Proving Temple's hypothesis for ¹Σ⁺, ³Σ⁺ and ³Π in He₂H³⁺ (line, R = 1.25 bohr)

Two electrons move in the continuum around fixed nuclei: He(1), He(2) and H lie on a line in that order, with spacing R, where R = 1.25. In atomic units Ĥ = h₁ + h₂ + 1/r₁₂, with h = −∇²/2 − 2/r_He(1) − 2/r_He(2) − 1/r_H. Energies omit the nuclear repulsion, 2/1.25 + 4/1.25 + 2/2.5 = 5.6. The point group is C∞v, of whose rotations about the z axis only multiples of 45° are used to sort the states. In each of the sectors ¹Σ⁺ (totally symmetric), ³Σ⁺ and ³Π (transforming like x), the levels are E₀ ≤ E₁ ≤ …, with each multiplet counted once. How much repulsion must a bound on E₁ keep for Temple's inequality to bound E₀?

Bounds are rounded outwards (lower ones and ρ down, upper ones up). Gaps and widths come from the printed numbers, and the gaps are rounded up.

For a normalized ψ of K symmetrized correlated Gaussians, λ = ⟨Ĥ⟩ is an upper bound and r = (Ĥ − λ)ψ is the residual. If λ < ρ ≤ E₁, then (Ĥ − E₀)(Ĥ − ρ) ≥ 0, which gives Temple's E₀ ≥ λ − ‖r‖²/(ρ − λ). Even with half its kinetic energy, h is certified to stay above −6.8. So with T the electrons' kinetic energy and any s > 0, Ĥ + c ≥ (T + s)/2 for c = 13.6 + s/2. Dividing the product by Ĥ + c discounts the residual's short wavelengths, and gives the weighted bound E₀ ≥ λ − μ(ρ + c)/(ρ − λ) for a certified μ ≥ 2⟨r|(T + s)⁻¹|r⟩. Both norms are rounded up far enough to cover the rounding of λ.

The states of h below −0.59 are counted by the eigenvalues above 1 of its Birman–Schwinger kernel. Expanding that in 1950 Sturmians, with a bound on the rest, shows that eigenvalue number 31 is at most 0.972, so there are only 30: 10×σ + 6×π + 3×δ + φ. Gaussian orbitals |i⟩ approximate those, and 3×σ + 2×π more, marked °, allow for correlation. Bounds on their residuals prove h ≥ Σ eᵢ|i⟩⟨i| − 0.59(1 − P), where P projects on all 37. These are the main ones used below, with their radius about the centre of charge, their mean inverse distance from each kind of centre (which shows where they sit) and their e:

orbital | √⟨r²⟩ | ⟨1/r_He(1)⟩ | ⟨1/r_He(2)⟩ | ⟨1/r_H⟩ | e
1σ | 0.884 | 1.27 | 1.75 | 0.65 | −4.583
2σ | 1.23 | 1.60 | 1.21 | 0.69 | −3.422
3σ | 1.86 | 0.56 | 0.91 | 1.19 | −2.141
1π | 1.62 | 0.68 | 0.78 | 0.52 | −2.117
4σ | 2.3 | 0.64 | 0.55 | 0.50 | −1.613
2π | 2.3 | 0.53 | 0.52 | 0.51 | −1.379
5σ | 2.8 | 0.58 | 0.51 | 0.37 | −1.359
3π | 3.4 | 0.37 | 0.42 | 0.33 | −1.081
6σ | 3.8 | 0.30 | 0.43 | 0.44 | −1.027
5π | 4.6 | 0.30 | 0.29 | 0.28 | −0.768
9σ | 5.0 | 0.31 | 0.29 | 0.23 | −0.756
10σ | 6.4 | 0.20 | 0.25 | 0.25 | −0.616
12σ° | 2.6 | 1.03 | 0.88 | 0.83 | −0.334
7π° | 2.7 | 0.92 | 0.72 | 0.48 | −0.273
13σ° | 2.9 | 0.56 | 1.69 | 0.86 | 0.006

Without repulsion a configuration has its bare energy, the sum of its e. A state with an electron outside P is only known to lie above −4.583 − 0.59 = −5.173, a ceiling on every bound from these orbitals. Bazley's projection restores part of the repulsion: by Cauchy–Schwarz, 1/r₁₂ is at least the operator that is (Q r₁₂ Q)⁻¹ on a set Q of configurations and 0 elsewhere, so that replacement lowers every level. A bound is set either by an eigenvalue of the matrix inside Q or by something left outside. Q starts from the lowest two configurations. Each later step adds the lowest one outside if that holds the bound down, and otherwise the one that gains most at that step. The first few give a certificate: with their bare energies D on a diagonal and a rounded matrix M ≥ Q r₁₂ Q, completing squares in D + M⁻¹ − x leaves as many negative ones as there are eigenvalues below x. That is done with the exact M⁻¹ and shown rounded, without terms under 0.0005, and rounding M and x can leave it a little below the table's row for the same configurations. The conclusions use each table's last row, and not these short certificates. Each table also shows how far below λ the two bounds on E₀ fall with that ρ, rounded up.

¹Σ⁺ has 13·14/2 (σ⊗σ) + 8·9/2 (π⊗π) + 3·4/2 (δ⊗δ) + 1·2/2 (φ⊗φ) = 134 configurations. With K = 256 (25 s), λ = −8.0861618, ‖r‖² = 0.138, s = 2, c = 14.6 and μ = 4.89×10⁻⁶.

added to Q | its bare energy | ρ set by | ρ | ρ − λ | Temple gap | weighted gap
nothing |  | 1σ 2σ | −8.005 | 0.0811618 | 1.71 | 0.0003974
(1σ)² | −4.583 − 4.583 = −9.166 | 1σ 2σ | −8.005 | 0.0811618 | 1.71 | 0.0003974
1σ 2σ | −4.583 − 3.422 = −8.005 | Q's matrix | −7.053 | 1.0331618 | 0.134 | 0.0000358
1σ 5σ | −4.583 − 1.359 = −5.942 | Q's matrix | −7.035 | 1.0511618 | 0.132 | 0.0000352
2σ 4σ | −3.422 − 1.613 = −5.035 | Q's matrix | −7.025 | 1.0611618 | 0.131 | 0.0000350
1σ 12σ° | −4.583 − 0.334 = −4.917 | Q's matrix | −7.015 | 1.0711618 | 0.129 | 0.0000347
1σ 9σ | −4.583 − 0.756 = −5.339 | Q's matrix | −7.006 | 1.0801618 | 0.128 | 0.0000344
all 134 |  | Q's matrix | −6.941 | 1.1451618 | 0.121 | 0.0000328

Dropping the repulsion already gives ρ > λ. For the first three, with x = −7.037:

rows of M | rows of M⁻¹, to four decimals | diagonal of D + M⁻¹ − x
1.118  −0.057  0.038 | 0.8971  0.0463  −0.0082 | −1.2319
−0.057  1.056  −0.267 | 0.0463  0.9741  0.0976 | 0.0061
0.038  −0.267  2.648 | −0.0082  0.0976  0.3876 | 1.4826

The quadratic form is about 1.483(v₃ − 0.006v₁ + 0.066v₂)² − 1.232(v₁ − 0.038v₂)² + 0.0015v₂². Outside Q nothing is below (2σ)² at −6.844, so E₁ ≥ −7.037, against the table's −7.035.

³Σ⁺ has 13·12/2 (σ⊗σ) + 8·7/2 (π⊗π) + 3·2/2 (δ⊗δ) = 109 configurations. With K = 256 (26 s), λ = −7.3202454, ‖r‖² = 0.114, s = 2, c = 14.6 and μ = 5.12×10⁻⁶.

added to Q | its bare energy | ρ set by | ρ | ρ − λ | Temple gap | weighted gap
nothing |  | 1σ 3σ | −6.724 | 0.5962454 | 0.192 | 0.0000677
1σ 2σ | −4.583 − 3.422 = −8.005 | 1σ 3σ | −6.724 | 0.5962454 | 0.192 | 0.0000677
1σ 3σ | −4.583 − 2.141 = −6.724 | Q's matrix | −6.220 | 1.1002454 | 0.104 | 0.0000390
1σ 6σ | −4.583 − 1.027 = −5.610 | Q's matrix | −6.211 | 1.1092454 | 0.103 | 0.0000388
1σ 13σ° | −4.583 + 0.006 = −4.577 | Q's matrix | −6.205 | 1.1152454 | 0.103 | 0.0000386
1σ 10σ | −4.583 − 0.616 = −5.199 | Q's matrix | −6.199 | 1.1212454 | 0.102 | 0.0000384
2σ 3σ | −3.422 − 2.141 = −5.563 | 1σ 4σ | −6.196 | 1.1242454 | 0.102 | 0.0000383
all 109 |  | Q's matrix | −6.177 | 1.1432454 | 0.0998 | 0.0000378

Dropping the repulsion already gives ρ > λ. For the first three, with x = −6.211:

rows of M | rows of M⁻¹, to four decimals | diagonal of D + M⁻¹ − x
1.629  −0.136  −0.030 | 0.6178  0.0442  0.0101 | −1.1762
−0.136  2.000  −0.436 | 0.0442  0.5162  0.0607 | 0.0032
−0.030  −0.436  3.732 | 0.0101  0.0607  0.2751 | 0.8761

The quadratic form is about −1.176(v₁ − 0.038v₂ − 0.009v₃)² + 0.876(v₃ + 0.070v₂)² + 0.0006v₂². Outside Q nothing is below 1σ 4σ at −6.196, so E₁ ≥ −6.211.

³Π has 13·8 (σ⊗π) + 8·3 (π⊗δ) + 3·1 (δ⊗φ) = 131 configurations. With K = 256 (40 s), λ = −6.081262, ‖r‖² = 0.142, s = 5, c = 16.1 and μ = 2.39×10⁻⁵. This ψ also reaches ³Φ, which Bazley's bound puts above −5.173.

added to Q | its bare energy | ρ set by | ρ | ρ − λ | Temple gap | weighted gap
nothing |  | 1σ 2π | −5.962 | 0.119262 | 1.20 | 0.002032
1σ 1π | −4.583 − 2.117 = −6.700 | 1σ 2π | −5.962 | 0.119262 | 1.20 | 0.002032
1σ 2π | −4.583 − 1.379 = −5.962 | 1σ 3π | −5.664 | 0.417262 | 0.341 | 0.000598
1σ 3π | −4.583 − 1.081 = −5.664 | 2σ 1π | −5.539 | 0.542262 | 0.262 | 0.000466
2σ 1π | −3.422 − 2.117 = −5.539 | Q's matrix | −5.536 | 0.545262 | 0.261 | 0.000464
1σ 5π | −4.583 − 0.768 = −5.351 | Q's matrix | −5.529 | 0.552262 | 0.258 | 0.000458
1σ 7π° | −4.583 − 0.273 = −4.856 | Q's matrix | −5.522 | 0.559262 | 0.254 | 0.000453
all 131 |  | Q's matrix | −5.513 | 0.568262 | 0.250 | 0.000446

Dropping the repulsion already gives ρ > λ. For the first three, with x = −5.537:

rows of M | rows of M⁻¹, to four decimals | diagonal of D + M⁻¹ − x
1.799  −0.049  −0.419 | 0.5729  0.0100  0.0719 | −0.5901
−0.049  2.350  0.065 | 0.0100  0.4259  −0.0071 | 0.0009
−0.419  0.065  3.328 | 0.0719  −0.0071  0.3097 | 0.1827

The quadratic form is about −0.590(v₁ − 0.017v₂ − 0.122v₃)² + 0.191(v₃ − 0.031v₂)² + 0.0009v₂². Outside Q nothing is below 2σ 1π at −5.539, so E₁ ≥ −5.539.

Below, E₀ is enclosed by λ and the smallest gap. Separate Ritz calculations bound E₁ from above. The width of E₀'s enclosure is given relative to the ionization energy (the ion's ground energy, from a separate trial function, less this level's upper bound: −4.581 + 8.086 = 3.505 for ¹Σ⁺, −4.581 + 7.320 = 2.739 for ³Σ⁺, −4.581 + 6.081 = 1.500 for ³Π).

sector | leading configurations of E₀ → E₁ (uncertified) | E₀ | width | E₁ | E₁ − E₀
¹Σ⁺ | (1σ)² (96%) → 1σ 2σ (92%) | [−8.0861946, −8.0861618] | 0.00094% | [−6.941, −6.842] | [1.145, 1.245]
³Σ⁺ | 1σ 2σ (99%) → 1σ 3σ (97%) | [−7.3202832, −7.3202454] | 0.0014% | [−6.177, −6.160] | [1.143, 1.161]
³Π | 1σ 1π (97%) → 1σ 2π (93%) | [−6.081708, −6.081262] | 0.030% | [−5.513, −5.494] | [0.568, 0.588]

The second Ritz value of ψ's Gaussians, −6.157 in ³Σ⁺ and −5.490 in ³Π, is above E₁ and would be a false ρ. The lowest triplet is ³Σ⁺, as the same methods give ³Π ≥ −6.081708, ³Δ ≥ −5.380 and at least −5.173 in every other sector.